Partition function of an Ising spin glass on a wheel of 6 spokes

Spins σ = ±1 on sites a to g have H = −ΣJσσ′ over 12 bonds.
J = 1: ae, bg, fg
J = −1: ab, ac, ad, af, ag, bc, cd, de, ef
Bound ln Z at kT = 2.

Bounds are rounded outwards (lower ones down, upper ones up), and the gaps between them come from the printed numbers.

As a trial state, keep only the tree ad, ae, af, ag, bc, bg. Correlations multiply along it, with t = tanh(1/2) = 0.4621, so the other bonds' J⟨σσ⟩ are: ab via g, t²; ac via gb, −t³; cd via bga, t⁴; de via a, t²; ef via a, t²; fg via a, t². Gibbs–Bogoliubov adds (4t² − t³ + t⁴)/T to 7 ln 2 + 6 ln cosh(1/2), so ln Z ≥ 5.973. Retuning the tree's correlations gives 6.414, with af moving most, to −0.88.

If a random tree contains each bond with probability ρ, then H is the mean of tree models with couplings J/ρ, and convexity bounds ln Z from above. With the two trees
ab, ad, af, ag, cd, ef
ac, ae, bc, bg, de, fg
equally likely, ln Z ≤ 7 ln 2 + 6 ln cosh(1) ≤ 7.455. Over all 320 spanning trees, ρ is the effective resistance: 9/20 on ab, ac, ad, ae, af, ag; 11/20 on bc, bg, cd, de, ef, fg. That gives 7.468.

Any n sites can hold Σρ ≤ n − 1, and within that limit the best ρ evens out |J|/ρ. The densest part is the whole graph, with Σ|J| = 12 for six tree bonds. So ln Z ≤ 7 ln 2 + 6 ln cosh(1) ≤ 7.455, whatever the signs.

Splitting Z by the relative signs of some spins merges them into one, which feels the sum of their fields. Each line bounds one branch's ln Z with its own best ρ, after any constant ΣJσσ′/T among the merged spins.
a = c: field −2b − 2d + e − f − g; −1/2 + 6 ln 2 + 5 ln cosh(11/10) ≤ 6.2186
a = −c: field e − f − g; 1/2 + 6 ln 2 + 3 ln cosh(5/6) + 2 ln cosh(1/2) ≤ 5.8387
a = c = f: field −2b − 2d; −1 + 5 ln 2 + 2 ln cosh(1) + 2 ln cosh(1/2) ≤ 3.574
a = c = −f: field −2b − 2d + 2e − 2g; 5 ln 2 + 4 ln cosh(5/4) ≤ 6.009
a = −c = f: field 0; 5 ln 2 + 2 ln cosh(1/2) ≤ 3.706
a = −c = −f: field 2e − 2g; 1 + 5 ln 2 + 2 ln cosh(1) + 2 ln cosh(1/2) ≤ 5.574
a = c = f = b: field −2d + g; −2 + 4 ln 2 + ln cosh(1) + 2 ln cosh(1/2) ≤ 1.447
a = c = f = −b: field −2d − g; 4 ln 2 + ln cosh(1) + 2 ln cosh(1/2) ≤ 3.447
a = c = −f = b: field −2d + 2e − g; −1 + 4 ln 2 + 2 ln cosh(5/4) + ln cosh(1/2) ≤ 3.165
a = c = −f = −b: field −2d + 2e − 3g; 1 + 4 ln 2 + ln cosh(3/2) + 2 ln cosh(5/4) ≤ 5.900
a = −c = f = b: field g; 4 ln 2 + 2 ln cosh(1/2) ≤ 3.013
a = −c = f = −b: field −g; 4 ln 2 + 2 ln cosh(1/2) ≤ 3.013
a = −c = −f = b: field 2e − g; 1 + 4 ln 2 + ln cosh(1) + 2 ln cosh(1/2) ≤ 4.447
a = −c = −f = −b: field 2e − 3g; 1 + 4 ln 2 + ln cosh(3/2) + ln cosh(1) + ln cosh(1/2) ≤ 5.182
The table sums Z over the branches, giving each its own retuned tree for the lower bound. The spins are picked greedily for the upper bound, in an untimed search. Gaps are relative to ln Z − 7 ln 2, which by enumeration is 1.714.
spins merged | ln Z ≥ | ln Z ≤ | gap | time
ac | 6.510 | 6.740 | 13% | 0.06 s
acf | 6.556 | 6.616 | 3.5% | 0.03 s
acfb | 6.561 | 6.591 | 1.8% | 0.04 s

Of six rings of 3 bonds, abc and acd are frustrated; of six rings of 4 bonds, acbg and acde are frustrated. Enumeration gives the levels −10 (×2), −8 (×2), −6 (×4), −4 (×16), … and ln Z = 6.566. Bethe's choice ρ = 1 gives 6.293, which the bounds already show to be too low. At other temperatures, without branching, ln Z is bounded as follows.
T | tree ≥ | exact | reweighted ≤
8 | 4.90 | 4.95 | 5.04
4 | 5.13 | 5.26 | 5.58
1 | 10.85 | 10.87 | 12.81
1/2 | 20.71 | 20.71 | 24.70